Quantum Max Cut on a bipartite graph with 7 vertices and 8 edges

On 7 qubits, hᵢⱼ = (1 − SWAPᵢⱼ)/2 projects on a singlet. Bound the top eigenvalue λ of Σ hᵢⱼ over the 8 edges 1–2, 1–6, 2–3, 3–4, 4–5, 4–7, 5–6, 6–7.

Bounds are rounded outwards (lower ones down, upper ones up). Percentages come from the printed bounds, and the share of λ that the matching achieves is rounded down.

Any state's score bounds λ from below. A maximum cut, {1,3,5,7} | {2,4,6}, takes every edge, and scores 8/2 as a product state. Singlets on the matching 2–3, 4–7, 5–6 leave 1/4 on the other edges, and score 3 + 5/4 = 4.25.

From above, a star of d edges has Σh ≤ (d+1)/2, so the positive parts of 2⟨h⟩ − 1 form a fractional matching. Its dual, yᵢ + yⱼ ≥ 1 with y = 1 on {2,4,6} (0 elsewhere), gives λ ≤ (8 + 3)/2 = 5.5.

Squares of Hermitian operators are nonnegative, and expand by h² = h and {hᵢⱼ, hᵢₖ} = (hᵢⱼ + hᵢₖ − hⱼₖ)/2. Images are under the 4 symmetries generated by (5 7) and (1 3)(4 6).
  (3 − 2(h₁₂ + h₂₃))² = 9 − 6(h₁₂ + h₂₃) − 2h₁₃, weight 1
  (2 − (h₁₆ + h₅₆ + h₆₇))² = 4 − 2(h₁₆ + h₅₆ + h₆₇) − 0.5(h₁₅ + h₁₇ + h₅₇), weight 3, 2 images
The weighted sum is ≥ 0, with constant 9 + 2×3×4 = 33. Dropping non-edges, each coefficient of −h should reach 6:
  1–2, 2–3: 6
  1–6, 3–4: 3×2 = 6
  4–5, 4–7, 5–6, 6–7: 3×2 = 6
So λ ≤ 33/6 = 5.5.

Diagonalization certifies 5.34968 ≤ λ ≤ 5.34969. Measured from the lower end, the stars are 2.8% off and these squares 2.8%. At level k of a hierarchy, a semidefinite program finds the best sum of squares of degree-k polynomials in Paulis or swaps:
  Pauli level 1 (10 moments): λ ≤ 8.0001, 50% off
  swap level 1 (47 moments): λ ≤ 5.3887, 0.73% off
  Pauli level 2 (47 moments): λ ≤ 5.3522, 0.047% off
  swap level 2 (81 moments, 0.4 s): λ ≤ 5.34969, <0.001% off

Uncertified ⟨h⟩ at swap level 1 (in brackets, the top eigenstate), for one edge of each symmetry class: 0.73 (0.73) on 1–2, 0.61 (0.59) on 1–6, 0.68 (0.68) on 4–5.

Total spin 7/2 scores 0. For each lower total spin S, the top eigenvalue, and its bound from swap level 1 with ⟨hS²⟩ = S(S+1)⟨h⟩ imposed:
  S = 5/2, irrep [6,1], dimension 7 − 1 = 6: x/2 ≈ 2.430, where x³ − 9x² + 23x − 14 = 0; bound 2.431
  S = 3/2, irrep [5,2], dimension 21 − 7 = 14: 4.291; bound 4.349
  S = 1/2, irrep [4,3], dimension 35 − 21 = 14: x/2 ≈ 5.350, where x⁴ − 25x³ + 210x² − 671x + 655 = 0; bound 5.384
Only S = 1/2 has a bound reaching λ.

By the printed squares alone, the matching achieves 4.25/5.5 ≥ 77.2% of λ.